Classical Heisenberg spins on the rock-salt lattice, with J₁, J₂ and J₃

The infinite rock-salt lattice consists of the integer points (x, y, z), of type A where x + y + z is even and B where it is odd, with metric R² = x² + y² + z². Each site has a classical unit vector S in three dimensions, and H = Σ J Sᵢ·Sⱼ, counting each pair once, with couplings labelled by symmetry class.

class | R² | example | pairs per site
1 | 1 | (0,0,0) to (1,0,0), A–B | 3
2 | 2 | (0,0,0) to (1,1,0), A–A | 3
3 | 3 | (0,0,0) to (1,1,1), A–B | 4

Bound the ground-state energy per site, E₀, for (J₁, J₂, J₃) = (−2, 1, −1), (6, 2, −1), (−20, −9, 13) and (3, 1, 2).

Decimal bounds are rounded outwards (lower ones down, upper ones up). Gaps come from the printed bounds.

The Luttinger–Tisza method relaxes |S| = 1 on every site to ⟨|S|²⟩ = 1 on average. The energy is then a quadratic form in Fourier modes, so E₀ ≥ min λ(k), where λ is the lowest eigenvalue of Λ = ½ Σ J e^(ik·r), summed over the separations r from one sublattice to another. Here k·r = ux + vy + wz, and the sublattices are those of (0,0,0) and (1,0,0). The nonzero upper entries are
Λ₁₁ = 2J₂(cos u cos v + cos u cos w + cos v cos w)
Λ₁₂ = J₁(cos u + cos v + cos w) + 4J₃ cos u cos v cos w

Symmetric points of the zone, with some exact eigenvalues, are:
k₁ = (0°, 0°, 0°)
k₂ = (180°, 0°, 0°)
k₃ = (180°, 90°, 0°): −2J₂, 0
k₄ = (90°, 90°, 90°): 0 (×2)

For (−2, 1, −1), in terms of each class's mean C = ⟨Sᵢ·Sⱼ⟩, the energy per site is E = −6C₁ + 3C₂ − 4C₃ ≥ −13. A squared sum of the spins a, b, c, … of a cluster is never negative, and averaging it over the cluster's symmetry images constrains these means. Brackets give the classes of its pairs. Elaborate squares can do better than simple ones, but are listed only where they match the best bound from λ.
On the tetrahedron a (0,0,0), b (0,1,0), c (1,1,0), d (1,0,1) [ab, bc in class 1; ac, ad, cd in 2; bd in 3], ⟨|a − 3b + c + d|²⟩ = 12 − 12C₁ + 6C₂ − 6C₃, so L₁ = 2 − 2C₁ + C₂ − C₃ ≥ 0. So E + 7 = 3L₁ + (1 − C₃) ≥ 0.
In floating point, λ = −7.4403, −3.2361, −2, 0 at the symmetric points. The least found is −7.4403, at k₁. That is weaker than the bound so far. The eigenvector at (0°, 0°, 0°) would need |S|² = (0.71, 1.29) on the sublattices.
Lyons and Kaplan fix ⟨|S|²⟩ on each type of site, so a shift of Λ’s diagonal that sums to zero costs unit spins nothing. Adding −3 on A and 3 on B lifts the least λ to −7, at k₁.
Collinear spins at azimuth k·r + φ on the site at r (one φ for each sublattice), with k = (0°, 0°, 0°), φ = (0°, 0°), all at polar angle 90° (as whenever none is given), have C = (1, 1, 1) and E = −7. So E₀ = −7. Relative to the size of the upper bound, the gaps were 86% (bonds) and 0 (squares).

For (6, 2, −1), E = 18C₁ + 6C₂ − 4C₃ ≥ −28.
On the tetrahedron a (0,0,0), b (1,0,0), c (1,1,0), d (1,0,1) [ab, bc, bd in 1; ac, ad, cd in 2], ⟨|a + b + c + d|²⟩ = 4 + 6C₁ + 6C₂, so L₂ = 2 + 3C₁ + 3C₂ ≥ 0.
On a (0,0,0), b (1,0,0), c (1,1,0), d (1,0,1), e (0,1,1) [ab, bc, bd in 1; ac, ad, ae, cd, ce, de in 2; be in 3], ⟨|a + 2b + c + d − e|²⟩ = 8 + 12C₁ − 4C₃, so L₃ = 2 + 3C₁ − C₃ ≥ 0. So E + 12 = 2L₂ + 4L₃ ≥ 0.
Here λ = −9.2315, −12.1980, −4, 0 at the symmetric points. The least found is −12.1980, at k₂. That is weaker than the bound so far. The eigenvector at (180°, 0°, 0°) would need |S|² = (1.20, 0.80) on the sublattices.
Adding 2 on A and −2 on B lifts the least λ to −12, at k₂.
Collinear spins with k = (180°, 0°, 0°), φ = (0°, 180°) have C = (−1/3, −1/3, 1) and E = −12. So E₀ = −12. The gaps were 133% (bonds) and 0 (squares).

For (−20, −9, 13), E = −60C₁ − 27C₂ + 52C₃ ≥ −139.
On the sites of L₃, ⟨|a − 2b + c + d − e|²⟩ = 8 − 12C₁ + 4C₃, so L₄ = 2 − 3C₁ + C₃ ≥ 0.
On (0,0,0), (1,1,0), (0,0,1) [ac in 1; ab in 2; bc in 3], L₅ = ⟨|b + c − a|²⟩ = 3 − 2C₁ − 2C₂ + 2C₃ ≥ 0. So E + 153/2 = 11L₄ + (27/2)L₅ + 14(1 + C₃) ≥ 0.
Here λ = −55.1603, −63.5603, 0, 0 at the symmetric points. The least found is −63.5603, at k₂. A grid of N steps along each reciprocal period misses at most B(2π/N)²/8, where B sums bounds on Λ's second derivatives in those phases. With B = 243, the grids N = 8, 64, 8192 (refined only where needed, in interval arithmetic) each have the least λ = −63.5603, and so prove E₀ ≥ −82.3, −63.86, −63.5604, in 0.2 s. The eigenvector at (180°, 0°, 0°) would need |S|² = (0.88, 1.12) on the sublattices.
Adding −8 on A and 8 on B lifts the least λ to −63.0069, at k₂. With B = 243, the grid N = 8192 has the least λ = −63.0069, and so proves E₀ ≥ −63.0070, in 0.3 s.
Collinear spins with k = (180°, 0°, 0°), φ = (0°, 0°) have C = (1/3, −1/3, −1) and E = −63. Coplanar spins with k = (180°, 0°, 0°), φ = (0°, 0°) and polar angles (99.1°, 91°) have C = (0.33185, −0.29998, −0.98450) and E ≤ −63.0055. So −63.0070 ≤ E₀ ≤ −63.0055. The gaps were 121% (bonds), 21% (squares), 0.88% (Luttinger–Tisza) and 0.0024% (Lyons–Kaplan).

For (3, 1, 2), E = 9C₁ + 3C₂ + 8C₃ ≥ −20.
On the sites of L₅, ⟨|a + b + 2c|²⟩ = 6 + 4C₁ + 2C₂ + 4C₃, so L₆ = 3 + 2C₁ + C₂ + 2C₃ ≥ 0. So E + 14 = 3L₆ + 3(1 + C₁) + 2(1 + C₃) ≥ 0.
Here λ = −14.2627, −6.0990, −2, 0 at the symmetric points. The least found is −14.2627, at k₁. That is weaker than the bound so far. The eigenvector at (0°, 0°, 0°) would need |S|² = (0.83, 1.17) on the sublattices.
Adding −3 on A and 3 on B lifts the least λ to −14, at k₁.
Collinear spins with k = (0°, 0°, 0°), φ = (0°, 180°) have C = (−1, 1, −1) and E = −14. So E₀ = −14. The gaps were 43% (bonds) and 0 (squares).